Temple's bound with a proved gap for a 12-site piece of the triangular lattice in the Hubbard model

The sites, with one orbital each, lie on a triangular grid:

   1   2
 3       4   5   6
   7   8   9  10  11
    12

The 18 nearest-neighbour bonds are 1–2, 4–5–6, 7–8–9–10–11, 1–3, 2–4, 3–7, 4–8, 4–9, 5–9, 5–10, 6–10, 6–11, 7–12 and 8–12. The Hamiltonian is H = −t Σ hᵢⱼ + U Σ nᵢ↑nᵢ↓, where hᵢⱼ = Σσ (c†ᵢσ cⱼσ + h.c.) hops along a bond. Here t = −1 and U = 1.5, so energies are in units of |t|.

With five electrons and total spin 1/2, this finite lattice model has 8,580 multiplets, with energies E₀ ≤ E₁ ≤ …. We bound E₀ from both sides, using only products of the Hamiltonian with vectors.

Bounds are rounded outwards: lower ones (including Temple's ρ) down, and upper ones (the mean energies) up. Differences and percentages come from the printed numbers.

Temple's inequality says that a state with mean energy m and variance σ² gives E₀ ≥ m − σ²/(ρ − m), provided that m < ρ ≤ E₁. It follows from ⟨(H − E₀)(H − ρ)⟩ ≥ 0. A Ritz value for E₁ is an upper bound, so it can't serve as ρ. But the repulsion is positive, so no level Eⱼ falls as U grows, and at U = 0 all are known. The one-electron levels are −2.2021, −1.8355, −1.6837, −1.2913, −1, −0.5882, −0.3384, 0.2382, 1.4014, 1.4544, 2.3748 and 3.4704. Listing their occupations from the lowest up, the free doublets begin:

level | occupations | energy
E₀ | 221 | −9.7589
E₁ | 212 | −9.6071
E₂ | 2201 | −9.3665
E₃ | 122 | −9.2405
E₄–E₅ | 2111 | −9.2147
E₆ | 22001 | −9.0752
E₇ | 2021 | −9.0629
E₈–E₉ | 21101 | −8.9234

The free E₁ gives ρ = −9.608, but at U = 1.5 the best trial state has m = −9.0644139, which is above it. So start from E₈ ≥ −8.924 and raise U in steps, with the start and the steps planned from the numerical low spectrum up to the final U. Eⱼ ≥ x means that at most j levels lie below x, so finding i of them in a window under x leaves at most j − i below the window, there and at all larger U. Residuals verify each value to 10⁻⁴ (0.3 s in all, without the planning).

U | known | eigenvalues found below that | conclusion
0.2 | E₈ ≥ −8.924 | −8.9454, −8.9485 | E₆ ≥ −8.949
0.5 | E₆ ≥ −8.949 | −8.9690, −8.9772, −9.0136 | E₃ ≥ −9.014
0.65 | E₃ ≥ −9.014 | −9.0189 | E₂ ≥ −9.019
1.5 | E₂ ≥ −9.019 | −9.0271 | E₁ ≥ −9.028

So ρ = −9.028 is valid at U = 1.5, whereas such a chain from E₃ or E₆ is estimated to end near −9.26 or −9.12. The trial states are Lanczos vectors grown from the free ground doublet, which has Σ⟨nᵢ↑nᵢ↓⟩ = 2×0.017 + 0.027 + 0.095 + 0.056 + 0.014 + 0.024 + 0.084 + 0.161 + 0.102 + 0.007 + 0.001 = 0.605, and so m ≈ −9.7589 + 1.5×0.605. The tridiagonal matrix begins with −8.85, −2.96, −1.97, 0.14, 2.40 on its diagonal and 0.93, 3.01, 3.80, 4.74 beside it. Lehmann's bound is Temple's for the vector of the same Krylov space that makes it highest. Widths are shares of the 0.214 that m gains in all.

Lanczos steps | m ≥ E₀ | σ² | ρ − m | Temple | width | Lehmann | width
0 | −8.850 | 0.870 | −0.178 | no bound | – | no bound | –
1 | −8.995 | 0.211 | −0.033 | no bound | – | no bound | –
2 | −9.032427 | 0.0945 | 0.004427 | −30.4 | 9985% | −28.5 | 9097%
3 | −9.04656 | 0.0475 | 0.01856 | −11.61 | 1198% | −10.74 | 791%
4 | −9.0524 | 0.0209 | 0.0244 | −9.91 | 401% | −9.57 | 242%
6 | −9.057 | 0.00571 | 0.029 | −9.26 | 95% | −9.17 | 53%
8 | −9.058 | 0.00207 | 0.030 | −9.127 | 32% | −9.089 | 14%
10 | −9.059 | 0.00124 | 0.031 | −9.099 | 19% | −9.072 | 6.1%
12 | −9.0597 | 0.00114 | 0.0317 | −9.096 | 17% | −9.0668 | 3.3%
15 | −9.0606 | 0.00237 | 0.0326 | −9.134 | 34% | −9.0652 | 2.1%
20 | −9.0629 | 0.00226 | 0.0349 | −9.128 | 30% | −9.0646 | 0.79%
25 | −9.06419 | 0.000623 | 0.03619 | −9.082 | 8.3% | −9.06452 | 0.15%
30 | −9.064393 | 0.000051 | 0.036393 | −9.0658 | 0.66% | −9.064488 | 0.044%
40 | −9.0644139 | 0.00000068 | 0.0364139 | −9.064433 | 0.0089% | −9.064420 | 0.0029%

Taking E₀ ≈ −9.0644139, after 20 steps the upper bound is off by 0.0015 and Temple's by 0.064. The inequality allows the admixed states to sit at ρ, 0.0364 above E₀, while their typical excitation energy σ²/(m − E₀) is 0.00226/0.0015 ≈ 1.5. Temple's last bound is −9.064433, and Lehmann's best gives −9.064420 ≤ E₀ ≤ −9.0644139. This doublet is nondegenerate, with the next at least 0.0364139 higher.